Choosing N-representability conditions beyond P, Q and G: 6 electrons in 5 orbitals of propynal with its C3–H6 bond stretched to 1.60 Å

Propynal (C₃H₂O, SMILES C#CC=O, with its heavy atoms numbered from the left), with its C3–H6 bond stretched from 1.11 to 1.60 Å. It lies in the xy plane. Bond lengths in Å: C3–O 1.20. We keep 6 electrons in 5 delocalized RHF/6-31G orbitals, named by their main parts, and freeze the other 22. Filled in the mean field: 1 = p(O) + σ(C3–H6), 2 = πz(C3–O), 3 = p(O) − σ(C3–H6). Empty: 4 = πz*(C3–O), 5 = σ*(C3–H6).

H = Σ h_pq E_pq + ½ Σ (pq|rs)(E_pq E_rs − δ_qr E_ps), where E_pq = a_p†a_q + b_p†b_q, and a and b annihilate up and down electrons. Our bounds are for this finite model, defined by these rounded integrals, with h_pq = h_qp, (pq|rs) = (qp|rs) = (rs|pq) and all others zero. All energies are in millihartree.
h11 = −2753, h22 = −2877, h33 = −2514, h44 = −2388, h55 = −1955, h13 = −343, h15 = −132, h24 = 260, h35 = 324
(11|11) = 483, (11|22) = 453, (11|33) = 455, (11|44) = 458, (11|55) = 442, (22|22) = 574, (22|33) = 439, (22|44) = 521, (22|55) = 344, (33|33) = 465, (33|44) = 416, (33|55) = 415, (44|44) = 554, (44|55) = 406, (55|55) = 548
(12|12) = 20, (13|13) = 178, (14|14) = 23, (15|15) = 96, (23|23) = 17, (24|24) = 160, (25|25) = 9, (34|34) = 17, (35|35) = 105, (45|45) = 22
(11|13) = 33, (11|15) = 40, (11|24) = −19, (11|35) = −63, (22|13) = 130, (22|15) = 25, (22|24) = −98, (22|35) = −103, (33|13) = 59, (33|15) = −17, (33|24) = −62, (33|35) = −34, (44|13) = 51, (44|15) = 74, (44|24) = 4, (44|35) = −98, (55|13) = −102, (55|15) = 35, (55|24) = 62, (55|35) = 30
(12|14) = 4, (12|23) = 8, (12|25) = 4, (12|34) = −17, (12|45) = 15, (13|15) = −34, (13|24) = −116, (13|35) = −78, (14|23) = −15, (14|25) = 14, (14|34) = −6, (14|45) = 16, (15|24) = 66, (15|35) = −60, (23|25) = −8, (23|34) = −5, (23|45) = −3, (24|35) = 22, (25|34) = −4, (25|45) = 11, (34|45) = −15

How cheaply can we bound the energy E of the lowest singlet to within 0.1? The variational 2-RDM (two-electron reduced density matrix) lower bound, or bootstrap, is a semidefinite program. Its unknowns are the one- and two-body moments (expectation values), and it minimizes ⟨H⟩ under conditions that the true state meets. The moments that it finds, the minimizer, need not be those of any state. They can be taken real, and averaged over spin rotations and the changes of orbitals' signs that leave H unchanged. We start with the sum rules ⟨N⟩ = 6, ⟨E_pq N⟩ = 6⟨E_pq⟩ and ⟨S²⟩ = 0, and with ⟨O†O⟩ ≥ 0 for every O that removes two electrons (the P condition), adds two (Q) or moves one (G). At each step we try further conditions, going on to larger ones, up to a limit, if none gains much. We shortlist them by their results, and from that list keep the cheapest that meets the target, or else the cheapest that gains at least nine tenths as much as the best.

For orbital 1, say, α1 = a1†a1, β1 = b1†b1, α1′ = 1 − α1, n1 = E11, m1 = 2 − n1, S1 is its spin, and z1, s1 and d1 project on zero, single and double occupation. A configuration lists the number of electrons in each orbital. The upper bound comes from a trial state, here the lowest singlet eigenvector, at −9879.513. Its main configurations, with their weights rounded down, are 22200 92.4%, 20220 2.6%, 22002 1.6%, 12102 1.0%, 11211 0.83%, 02202 0.48%. Numbers are computed in floating point unless they are called proved. Proved bounds are rounded outwards. Unproved energies and gains can be off by 1 in their last digit, as we round them so that they add up. Working uses the printed numbers, an expectation value given without working uses the unrounded moments, and a 0 may be a small number rounded.

Step 1. P, Q and G give −9882.496, which leaves a gap of 2.983. We show a few of the moments, rounded, in units of 10⁻⁴. We mostly pick ones that differ a lot from the trial state's, or that a test below depends on.
moment | meaning | trial state | minimizer
m1n4 | holes in orbital 1 times electrons in πz*(C3–O) | 138 | 256
m2n4 | holes in πz(C3–O) times electrons in πz*(C3–O) | 1276 | 1404
m3n4 | holes in orbital 3 times electrons in πz*(C3–O) | 61 | 225
n4n5 | electrons in πz*(C3–O) times electrons in σ*(C3–H6) | 178 | 385
S1·S2 | spin correlation of orbital 1 and πz(C3–O) | −37 | −69
E42² | a pair from πz(C3–O) to πz*(C3–O) | −3250 | −3339
E41E52 | electrons from orbital 1 to πz*(C3–O) and from πz(C3–O) to σ*(C3–H6) | 110 | −260
Against the trial state, the minimizer changes the terms of H that move no electrons by +5.11. Among the others, it saves most on moving two electrons from orbital 1 and πz(C3–O) to πz*(C3–O) and σ*(C3–H6) (−2.68), then a pair from πz(C3–O) to πz*(C3–O) (−1.43), then an electron from orbital 1 to orbital 3 (−1.00).
With K = n4 + n5 electrons excited, ⟨K(K − 1)⟩/⟨K⟩ would be 1 for double excitations alone. It is 1.06 in the trial state and 1.34 in the minimizer, whose excitations come in larger bunches.

To find the numbered tests, we scan thousands of simple inequalities at the minimizer, and pick a few that it breaks, favouring short ones with a large estimated gain. For contrast, we sometimes add one that it meets.

Erdahl's T1 condition is ⟨O†O + OO†⟩ ≥ 0 for any sum O of products of three annihilators. The three-body terms cancel.
(1) This tests the amplitude for moving two electrons from orbital 3 and πz*(C3–O) to πz(C3–O) and σ*(C3–H6) with the T1 operators u = a2b3a4, v = b1a2a4 and w = a2b2a5, writing (u,v) for ⟨u†v + vu†⟩.
(u,u) = ⟨α2β3α4 + α2′β3′α4′⟩ = ⟨½ n4 + ¼ m2m3 − ¼ m2n4 − ¼ m3n4 − ⅓ S2·S3 + ⅓ S2·S4 − ⅓ S3·S4⟩ = ½(794) + ¼(127) − ¼(1404) − ¼(225) − ⅓(15) + ⅓(−60) − ⅓(−12) = 0.5
(v,v) = ⟨β1α2α4 + β1′α2′α4′⟩ = ⟨½ n4 + ¼ m1m2 − ¼ m1n4 − ¼ m2n4 − ⅓ S1·S2 − ⅓ S1·S4 + ⅓ S2·S4⟩ = ½(794) + ¼(208) − ¼(256) − ¼(1404) − ⅓(−69) − ⅓(37) + ⅓(−60) ≈ 24.7
(w,w) = ⟨α2β2α5 + α2′β2′α5′⟩ = ⟨½ n5 + z2 − ½ m2n5⟩ = ½(833) + 295 − ½(263) = 580
(u,v) = ⟨b3†b1α2′ − b3†b1α4⟩ = ⟨⅓ E31m2 − ⅓ E31n4 − ⅙ E32E21 − ⅙ E41E34⟩ = ⅓(53) − ⅓(73) − ⅙(22) − ⅙(−15) ≈ −7.8
(u,w) = ⟨a5†b2†b3a4⟩ = ⟨⅓ E23E54 + ⅙ E53E24⟩ = ⅓(229) + ⅙(161) ≈ 103
(v,w) = ⟨−a5†b2†b1a4⟩ = ⟨−⅓ E21E54 − ⅙ E51E24⟩ = −⅓(−478) − ⅙(375) ≈ 97
For O = 4u + 2v − w, (O,O) = 16(0.5) + 4(24.7) + 580 + 16(−7.8) − 8(103) − 4(97) = −650, which is impossible. The trial state gives 166. Mixing in 650/816 ≈ 80% of the trial state would repair it, so alone it can close at most that much of the gap.

(2) An odd number of electrons in πz(C3–O), πz*(C3–O) and σ*(C3–H6) leaves a net spin. With Y = m2 − n4 + n5 − 1 and T = S2 + S4 + S5, Y + 2Tz is odd, so its square is at least 1, and averaging over rotations gives 3Y² + 4T² ≥ 3.
⟨Y²⟩ = ⟨1 − m2 + 3 n4 − n5 + 2 z2 + 2 d4 + 2 d5 − 2 m2n4 + 2 m2n5 − 2 n4n5⟩ = 10000 − 742 + 3(794) − 833 + 2(295) + 2(353) + 2(349) − 2(1404) + 2(263) − 2(385) = 9749
⟨T²⟩ = ⟨¾ s2 + ¾ s4 + ¾ s5 + 2 S2·S4 + 2 S2·S5 + 2 S4·S5⟩ = ¾(152) + ¾(87) + ¾(134) + 2(−60) + 2(0) + 2(−30) ≈ 100
⟨3Y² + 4T² − 3⟩ = 3(9749) + 4(100) − 30000 = −353, which is impossible. The trial state gives 119. So alone it can close at most 353/472 ≈ 75% of the gap.

T2 is like T1, but for products of a creator followed by two annihilators. Three sets in braces give the orbitals for each of O's three factors. Doublet or quartet limits O to that spin. We can ask that a few orbitals have a positive reduced density matrix, with only the electron numbers and spins that the other orbitals can complete. Its higher moments are new unknowns, shared with any other condition on those orbitals.
A condition's cost is its number of Lagrange multipliers: one for an equation or inequality, and r(r + 1)/2 for each spin block with r rows, which makes 1000 for P, Q and G. Its least eigenvalue is that of its matrix at the current minimizer, in the moments' units, with a row for each distinct product of operators. Its gain is the rise in the bound when we add it and solve again. A density matrix has a row for each allowed state. Higher moments are chosen to make the least eigenvalue as large as possible, even where kept conditions share them.
To search for good orbitals for a type of condition, we estimate the gains of many choices, solve with up to three of the most promising, and list the best. Other candidates may just take the orbitals of a numbered test. In all we solve with 12 conditions, and list 7.
condition | cost | least eigenvalue | gain
(1) alone | 1 | – | 0.363
(2) alone | 1 | – | 0.138
density matrix of {2,4} | 15 | −3.2 | 0.119
quartet T2 on {4,5}†{2,5}{4,5} | 21 | −17 | 0.151
T2 on {1,5}†{2,4}{2,4} | 39 | −36 | 0.534
density matrix of {2,4,5} | 91 | −2.3 | 0.358
T1 on {2,4}{2,4}{1,3,4,5} | 111 | −50 | 0.618
We keep T1 on {2,4}{2,4}{1,3,4,5}, and the gap falls to 2.365.

Step 2.
moment | meaning | trial state | minimizer
m1n5 | holes in orbital 1 times electrons in σ*(C3–H6) | 529 | 628
m2n4 | holes in πz(C3–O) times electrons in πz*(C3–O) | 1276 | 1370
m3n4 | holes in orbital 3 times electrons in πz*(C3–O) | 61 | 194
n4n5 | electrons in πz*(C3–O) times electrons in σ*(C3–H6) | 178 | 337
E41E52 | electrons from orbital 1 to πz*(C3–O) and from πz(C3–O) to σ*(C3–H6) | 110 | −139
⟨K(K − 1)⟩/⟨K⟩ is 1.26, against 1.06 in the trial state.

(3) This tests the amplitude for moving a pair from orbital 3 to σ*(C3–H6) with the T1 operators u = a1a5b5, v = a1a3b3 and w = a1b1a3.
(u,u) = ⟨α1α5β5 + α1′α5′β5′⟩ = ⟨½ m1 + d5 − ½ m1n5⟩ = 203
(v,v) = ⟨α1α3β3 + α1′α3′β3′⟩ = ⟨1 − ½ m1 − m3 + z3 + ½ m1m3⟩ = 9565
(w,w) = ⟨α1β1α3 + α1′β1′α3′⟩ = ⟨1 − m1 − ½ m3 + z1 + ½ m1m3⟩ = 9546
(u,v) = ⟨a5†b5†b3a3⟩ = ⟨½ E53²⟩ = −1293
(u,w) = ⟨−a5†b5†b1a3⟩ = ⟨−½ E51E53⟩ = −691
(v,w) = ⟨−b3†b1 + b3†b1α1′ + b3†b1α3′⟩ = ⟨−½ E31 + ½ m3E31 + ½ E31m1⟩ = 26
For O = 15u + 2v + w, (O,O) = 225(203) + 4(9565) + 9546 + 60(−1293) + 30(−691) + 4(26) = −4725, which is impossible. The trial state gives 2259.

(4) X = n4 − m2, the electrons in πz(C3–O) and πz*(C3–O) less 2, takes integer values, so X² ≥ X.
⟨X⟩ = ⟨n4 − m2⟩ = 796 − 727 = 69
⟨X²⟩ = ⟨m2 + n4 + 2 z2 + 2 d4 − 2 m2n4⟩ = 727 + 796 + 2(293) + 2(334) − 2(1370) = 37
⟨½X(X − 1)⟩ = ½(37) − ½(69) = −16, which is impossible. The trial state gives 5.5.

(5) This tests the amplitude for moving a pair from orbital 1 to πz(C3–O) with the T2 operators u = b2†a1a5, v = b2†a2a4 and w = b1†a2a5.
(u,u) = ⟨α1β2′α5 + α1′β2α5′⟩ = ⟨½ m1 − ¼ m1m2 − ¼ m1n5 + ¼ m2n5 + ⅓ S1·S2 + ⅓ S1·S5 + ⅓ S2·S5⟩ = −5, which is already impossible
(v,v) = ⟨α2β2′α4 + α2′β2α4′⟩ = ⟨½ m2 − z2 + ⅔ S2·S4⟩ = 29
(w,w) = ⟨β1′α2α5 + β1α2′α5′⟩ = ⟨½ m2 − ¼ m1m2 + ¼ m1n5 − ¼ m2n5 + ⅓ S1·S2 + ⅓ S1·S5 + ⅓ S2·S5⟩ = 382
(u,v) = ⟨a1†a5†a4a2⟩ = ⟨⅙ E12E54 − ⅙ E52E14⟩ = 0
(u,w) = ⟨−a2†b2†b1a1⟩ = ⟨−½ E21²⟩ = −55
(v,w) = ⟨−a5†b2†b1a4⟩ = ⟨−⅓ E21E54 − ⅙ E51E24⟩ = 84
For O = 4u − 2v + w, (O,O) = 16(−5) + 4(29) + 382 − 16(0) + 8(−55) − 4(84) = −358, which is impossible. The trial state gives 211. So alone it can close at most 358/569 ≈ 63% of the gap.

Braces limit O to some orbitals.
We solve with 13 conditions, and list 8.
condition | cost | least eigenvalue | gain
(5) alone | 1 | – | 0.198
(3) with any coefficients | 6 | −21 | 0.210
(4) for every choice of orbitals | 10 | – | 0.155
T1 on {1,3,5} | 37 | −25 | 0.566
T2 on {1,5}†{2,4}{2,4} | 39 | −12 | 0.105
T2 on {2}†{1,5}{1,3,5} | 42 | −8.4 | 0.044
density matrix of {1,3,5} | 91 | −3.2 | 0.931
(5) for every choice of orbitals | 120 | – | 0.209
We keep the density matrix of {1,3,5}, and the gap falls to 1.434.

Step 3.
moment | meaning | trial state | minimizer
n4 | electrons in πz*(C3–O) | 713 | 755
m1n4 | holes in orbital 1 times electrons in πz*(C3–O) | 138 | 193
m2n4 | holes in πz(C3–O) times electrons in πz*(C3–O) | 1276 | 1328
E21² | a pair from orbital 1 to πz(C3–O) | 69 | 124
E41E52 | electrons from orbital 1 to πz*(C3–O) and from πz(C3–O) to σ*(C3–H6) | 110 | 16

(6) This tests the amplitude for moving a pair from orbital 1 to πz(C3–O) with the T1 operators u = a2b2a4, v = a1b1a4 and w = a3b3a4.
(u,u) = ⟨α2β2α4 + α2′β2′α4′⟩ = ⟨½ n4 + z2 − ½ m2n4⟩ = 6
(v,v) = ⟨α1β1α4 + α1′β1′α4′⟩ = ⟨½ n4 + z1 − ½ m1n4⟩ = 351
(w,w) = ⟨α3β3α4 + α3′β3′α4′⟩ = ⟨½ n4 + z3 − ½ m3n4⟩ = 515
(u,v) = ⟨a2†b2†b1a1⟩ = ⟨½ E21²⟩ = 62
(u,w) = ⟨a3†b3†b2a2⟩ = ⟨½ E32²⟩ = 40
(v,w) = ⟨a3†b3†b1a1⟩ = ⟨½ E31²⟩ = 95
For O = 20u − 3v − w, (O,O) = 400(6) + 9(351) + 515 − 120(62) − 40(40) + 6(95) = −2396, which is impossible. The trial state gives 1421.

T2′ extends T2 by letting each of its two squares add its own single annihilators, on any of the same orbitals, to O.
We solve with 16 conditions, and list 8.
condition | cost | least eigenvalue | gain
(6) with any coefficients | 6 | −6.2 | 0.027
T1 on {1,3,5} | 37 | 0.10 | 0.000
T2′ on {1,2} | 81 | 30 | 0.000
(6) for every choice of orbitals | 120 | – | 0.027
quartet T2 on {1,2,3,4,5}†{2,5}{4,5} | 120 | −9.9 | 0.030
T1 on {1,2,4,5} | 220 | −10 | 0.139
T2 on {1,2,3,4,5}†{4}{1,2} | 265 | −6.7 | 0.078
quartet T2 on {1,2,3,4,5}†{4,5}{1,2,5} | 325 | −16 | 0.363
The last addition has cut the gain of T1 on {1,3,5} from 0.566 to 0.000. We keep quartet T2 on {1,2,3,4,5}†{4,5}{1,2,5}, and the gap falls to 1.071.

Step 4.
moment | meaning | trial state | minimizer
d4 | πz*(C3–O) doubly occupied | 292 | 310
m3 | holes in orbital 3 | 487 | 516
n4 | electrons in πz*(C3–O) | 713 | 748
z1 | orbital 1 empty | 57 | 67
E51E42 | electrons from orbital 1 to σ*(C3–H6) and from πz(C3–O) to πz*(C3–O) | −1580 | −1665
Against the trial state, the minimizer changes the terms of H that move no electrons by +2.30. Among the others, it saves most on moving two electrons from orbital 1 and πz(C3–O) to πz*(C3–O) and σ*(C3–H6) (−1.19), then a pair from orbital 3 to σ*(C3–H6) (−0.59), then a pair from πz(C3–O) to πz*(C3–O) (−0.44).

(7) W = 3 S2·S4 − 5 S1·S4 vanishes unless πz*(C3–O) has an unpaired electron. If only orbital 2 has one too, W ≥ −9/4, and if only 1 has, W ≥ −5/4. If both have, W is −½ in the quartet and −3 or 4 in the doublets. So W ≥ −3 s4.
⟨3 s4 + 3 S2·S4 − 5 S1·S4⟩ = 3(129) + 3(−73) − 5(28) = 28, so it holds. The trial state gives 61.

(8) This tests the amplitude for moving two electrons from orbitals 1 and 3 to σ*(C3–H6) with the T2 operators u = b1†a1a5, v = b4†a4a5, w = b2†a3a4 and x = b5†a1a3.
(u,u) = ⟨α1β1′α5 + α1′β1α5′⟩ = ⟨½ m1 − z1 + ⅔ S1·S5⟩ = 63
(v,v) = ⟨α4β4′α5 + α4′β4α5′⟩ = ⟨½ n4 − d4 + ⅔ S4·S5⟩ = 42
(w,w) = ⟨β2′α3α4 + β2α3′α4′⟩ = ⟨½ m3 − ¼ m2m3 + ¼ m2n4 − ¼ m3n4 + ⅓ S2·S3 + ⅓ S2·S4 + ⅓ S3·S4⟩ = 519
(x,x) = ⟨α1α3β5′ + α1′α3′β5⟩ = ⟨1 − ½ m1 − ½ m3 − ½ n5 + ¼ m1m3 + ¼ m1n5 + ¼ m3n5 + ⅓ S1·S3 + ⅓ S1·S5 + ⅓ S3·S5⟩ = 9524
(u,v) = ⟨−a1†b4†b1a4⟩ = ⟨⅔ S1·S4⟩ = 19
(u,w) = 0
(u,x) = ⟨−a5†b5†b1a3⟩ = ⟨−½ E51E53⟩ = −715
(v,w) = ⟨a5†b2†b4a3⟩ = ⟨⅙ E23E54 + ⅓ E53E24⟩ = 77
(v,x) = 0
(w,x) = ⟨a4†b5†b2a1⟩ = ⟨⅓ E41E52 + ⅙ E51E42⟩ = −249
For O = 13u − 8v + 2w + x, (O,O) = 169(63) + 64(42) + 4(519) + 9524 − 208(19) + 52(0) + 26(−715) − 32(77) − 16(0) + 4(−249) = −1067, which is impossible. The trial state gives 679. So alone it can close at most 1067/1746 ≈ 61% of the gap.

We solve with 18 conditions, and list 11.
condition | cost | least eigenvalue | gain
(8) alone | 1 | – | 0.040
(8) with any coefficients | 10 | −4.7 | 0.045
density matrix of {1,3,4} | 91 | −0.82 | 0.091
density matrix of {1,2,4} | 91 | −0.69 | 0.089
T2 on {2,4}†{1,3,5}{1,3,5} | 192 | −7.4 | 0.073
T1 on {2,4}{1,3,5}{1,3,5} | 192 | −12 | 0.260
T1 on {1,2,4,5} | 220 | −0.08 | 0.000
density matrices of {1,2,3}, {1,2,4} and {1,3,4} | 273 | −0.82 | 0.128
density matrix of {1,2,4,5} | 475 | −0.81 | 0.609
T2′ on {1,2,3,4}†{4}{1,3,4,5} | 819 | −5.8 | 0.110
all of T1 | 875 | −21 | 0.482
We keep the density matrix of {1,2,4,5}, and the gap falls to 0.462.

Step 5.
moment | meaning | trial state | minimizer
m3 | holes in orbital 3 | 487 | 496
n4 | electrons in πz*(C3–O) | 713 | 725
S1·S3 | spin correlation of orbital 1 and orbital 3 | −84 | −81
E53² | a pair from orbital 3 to σ*(C3–H6) | −2502 | −2537
E51E42 | electrons from orbital 1 to σ*(C3–H6) and from πz(C3–O) to πz*(C3–O) | −1580 | −1629

The stability condition is ⟨[O†, [H, O]]⟩ ≥ 0 for every combination O of the E_pq, which keeps N and S and so can't lower the energy.
We solve with 9 conditions, and list 6.
condition | cost | least eigenvalue | gain
T1 on {1,3}{2,4}{1,3,5} | 157 | −5.1 | 0.050
stability condition | 325 | – | 0.000
density matrices of {1,2,3}, {1,3,4}, {2,3,4} and {2,3,5} | 364 | −0.06 | 0.010
density matrix of {1,3,4,5} | 475 | −0.63 | 0.319
quartet T2 on {2,3,4,5}†{1,2,3,4}{2,3,4,5} | 820 | −6.9 | 0.130
all of T1 | 875 | −13 | 0.165
We keep the density matrix of {1,3,4,5}, and the gap falls to 0.143.

Step 6. The unit is now 10⁻⁵.
moment | meaning | trial state | minimizer
z1 | orbital 1 empty | 569 | 602
z3 | orbital 3 empty | 1681 | 1720
S1·S3 | spin correlation of orbital 1 and orbital 3 | −839 | −802
E51² | a pair from orbital 1 to σ*(C3–H6) | −14086 | −14476
E53² | a pair from orbital 3 to σ*(C3–H6) | −25024 | −25306

We solve with 15 conditions, and list 9.
condition | cost | least eigenvalue | gain
density matrices of {1,2,3}, {2,3,4} and {2,3,5} | 273 | 0.52 | 0.000
stability condition | 325 | – | 0.000
quartet T2 on {2,3,4,5}†{1,3,4,5}{2,3,4,5} | 820 | −10 | 0.021
doublet T1 | 820 | −21 | 0.038
all of T1 | 875 | −21 | 0.038
T2′ on {1,3,5}†{2,4}{1,3,5} | 1252 | −21 | 0.023
T2 on {1,3,4,5}†{2,4}{1,3,4,5} | 2236 | −21 | 0.023
T2′ on {1,2,3,4} | 2928 | 0.84 | 0.000
T2′ on {1,2,3,5}†{2,3,4}{1,2,3,4,5} | 5131 | −36 | 0.072
We keep T2′ on {1,2,3,5}†{2,3,4}{1,2,3,4,5}, and the gap falls to 0.071.

These six additions cost 6608, and meet the target. Leaving out each addition in turn would lose 0.000, 0.000, 0.000, 0.150, 0.152 and 0.072. So quartet T2 on {1,2,3,4,5}†{4,5}{1,2,5}, the costliest that the target can spare, could now be dropped, which would save 325 and leave a gap of 0.071. For comparison, P, Q and G would leave 0.658 with all of T1 at a cost of 875, or 0.033 with all of T2′ at a cost of 10455.

For the conditions that we kept, the Lagrange multipliers write H as a constant plus terms with nonnegative expectation values (a sum-of-squares certificate, too long to print). Rounding them and the trial state, checking in exact arithmetic and rounding the result outwards proves −9879.584 ≤ E ≤ −9879.512.
Evaluating the certificate in the trial state shows where the remaining gap is, rounded so as to add up: 0.010 in P, 0.014 in Q, 0.007 in G, 0.004 in the density matrix of {1,2,4,5}, 0.009 in the density matrix of {1,3,4,5} and 0.027 in T2′ on {1,2,3,5}†{2,3,4}{1,2,3,4,5}. The other conditions have under 0.001 each.